Casimir inequalities for a spin-(½, ½, ½, 1) Heisenberg strip with four sites, one triangle and one hexagon per cell

Each cell n ∈ ℤ has spins aₙ, bₙ, cₙ and dₙ of lengths ½, ½, ½ and 1 (ħ = 1), and

H = Σₙ [aₙ·bₙ + aₙ·cₙ + bₙ·dₙ + cₙ·aₙ₊₁ + cₙ·bₙ₊₁ + dₙ·cₙ₊₁].

Bound the ground-state energy per cell, e, in exact rationals by adding angular momenta.

Bounds and percentage ranges are rounded outwards (lower ends down, upper ends up), but a fraction's decimal after ≈ is rounded to the nearest. The gap and percentages come from the printed bounds.

Averaged over n, let x = ⟨aₙ·bₙ⟩, y = ⟨aₙ·cₙ⟩, z = ⟨bₙ·dₙ⟩, u = ⟨cₙ·aₙ₊₁⟩, v = ⟨cₙ·bₙ₊₁⟩ and w = ⟨dₙ·cₙ₊₁⟩, so that e = x + y + z + u + v + w. A block here is two groups of spins, with one coupling inside each and one between them. The pairs in a group of total length A add up to [A(A + 1) − Σs(s + 1)]/2, and groups of lengths A ≥ B have a scalar product in [−B(A + 1), AB]. A block's lowest level is a linear inequality on the means, and a linear program combines these.

Single bonds give x ≥ −3/4, y ≥ −3/4, z ≥ −1, u ≥ −3/4, v ≥ −3/4 and w ≥ −1, so e ≥ −3/4 − 3/4 − 1 − 3/4 − 3/4 − 1 = −5.

Blocks of three spins:
- (c₁ + a₂ + b₂)² ≥ 3/4 (spin ½ or more) puts its three pairs' sum at or above (3/4 − 3×3/4)/2, so x + u + v ≥ −3/4 (the last optimum had −9/4).
- c₂·(d₁ + a₂) ≥ −½×(3/2 + 1), so y + w ≥ −5/4 (was −7/4).
Then e = (x + u + v) + (y + w) + z ≥ −3/4 − 5/4 − 1 = −3. An optimal point is x = −1/4, y = −1/2, z = −1, u = −1/2, v = 0, w = −3/4. Such blocks of four, five or six gain nothing in x, y, z, u, v and w alone.

Bring in the uncoupled p = ⟨aₙ·dₙ⟩ and q = ⟨cₙ·dₙ₊₁⟩, which must cancel in the end:
- With c₁ + a₂ + d₂ of length 0, 1 or 2, 4 b₂·(c₁ + a₂ + d₂) + c₁·a₂ + c₁·d₂ + a₂·d₂ is at least 0 − 7/4 = −7/4, −4 − 3/4 = −19/4 or −6 + 5/4 = −19/4, so 4x + 4z + u + 4v + p + q ≥ −19/4.
- c₂·(d₁ + a₂ + a₃) ≥ −½×(2 + 1), so y + u + w ≥ −3/2 (was −7/4).
- With c₁ + a₂ of length 0 or 1, −d₂·(c₁ + a₂) + c₁·a₂ is at least 0 − 3/4 = −3/4 or −1 + 1/4 = −3/4, so u − p − q ≥ −3/4.
Then e = (1/4)(4x + 4z + u + 4v + p + q) + (1/2)(y + u + w) + (1/2)(y + w) + (1/4)(u − p − q) ≥ −19/16 − 3/4 − 5/8 − 3/16 = −11/4 = −2.75. An optimal point is x = −1/4, y = −1/4, z = −13/16, u = −1/4, v = −3/16, w = −1, p = 0, q = 1/2.

All two-group blocks of up to six among seven consecutive spins (ordered a₁, b₁, c₁, d₁, a₂, …), with 24 unknowns, give e ≥ −2.7318 from 20 inequalities, a separate certificate that is not printed. The uncoupled p and q were picked with hindsight, by trying subsets of the means in this program's certificate.

From above, take products of blocks in which two groups at full length are coupled to their least total spin. The projection theorem gives the moments, and a bond between blocks has their product. Periods of 1 and 2 cells were searched.
- Single spins, repeated every cell: point a₁, d₁ up and b₁, c₁ down. Then x = −1/4, y = −1/4, z = −1/2, u = −1/4, v = 1/4 and w = −1/2, so e ≤ −3/2 = −1.5.
- Pairs, repeated every cell: couple d₁ with b₁ to total spin ½, pointing up, so that ⟨b₁·d₁⟩ = −1, ⟨dᶻ₁⟩ = 2/3 and ⟨bᶻ₁⟩ = −1/6; point a₁ up and c₁ down. Then x = −1/12, y = −1/4, z = −1, u = −1/4, v = 1/12 and w = −1/3, so e ≤ −11/6 ≈ −1.8333.
- Up to five spins, repeated every cell: couple d₁ + a₂ (spin 3/2) with b₁ + c₂ (spin 1) to total spin ½, pointing up, so that, for example, ⟨b₁·d₁⟩ = −5/6, ⟨b₁·a₂⟩ = −5/12, ⟨dᶻ₁⟩ = 5/9, ⟨aᶻ₂⟩ = 5/18 and ⟨bᶻ₁⟩ = −1/6. Then x = −5/108, y = −5/12, z = −5/6, u = −5/108, v = 1/36 and w = −5/6, so e ≤ −58/27 ≈ −2.1481.

Numerically, locally translation-invariant density matrices on 9 spins certify e ≥ −2.562 (0.5 s for the best cluster tried), and a matrix-product state of bond dimension 32 certifies e ≤ −2.530 (1 s). The gap between the rational bounds −2.7318 (from all two-group blocks) and −58/27 is 0.584, about 23% of |e| ≈ 2.530. By the numerical bounds, the rational lower bound's own error is 29 to 35% of that gap.

The matrix-product state has x = −0.250, y = −0.326, z = −0.906, u = −0.233, v = −0.018, w = −0.798, p = 0.339 and q = −0.034 (uncertified). Its excess over −11/4 is the sum of each inequality's slack times its multiplier:

inequality | slack | multiplier | product
4x + 4z + u + 4v + p + q ≥ −19/4 | 0.126 | 1/4 | 0.032
y + u + w ≥ −3/2 | 0.143 | 1/2 | 0.072
y + w ≥ −5/4 | 0.126 | 1/2 | 0.063
u − p − q ≥ −3/4 | 0.212 | 1/4 | 0.053

These products, from the rounded means, add up to 0.220.

With coupling J on the w bonds, e = x + y + z + u + v + Jw. Leaving out the uncoupled pairs, the inequalities above give:

J | optimal x, y, z, u, v, w | e ≥
0 to 1 | −1/4, −3/4, −1, −1/4, −1/4, −1/2 | −5/2 − (1/2)J
1 to 4 | −1/4, −1/4, −1, −1/4, −1/4, −1 | −2 − J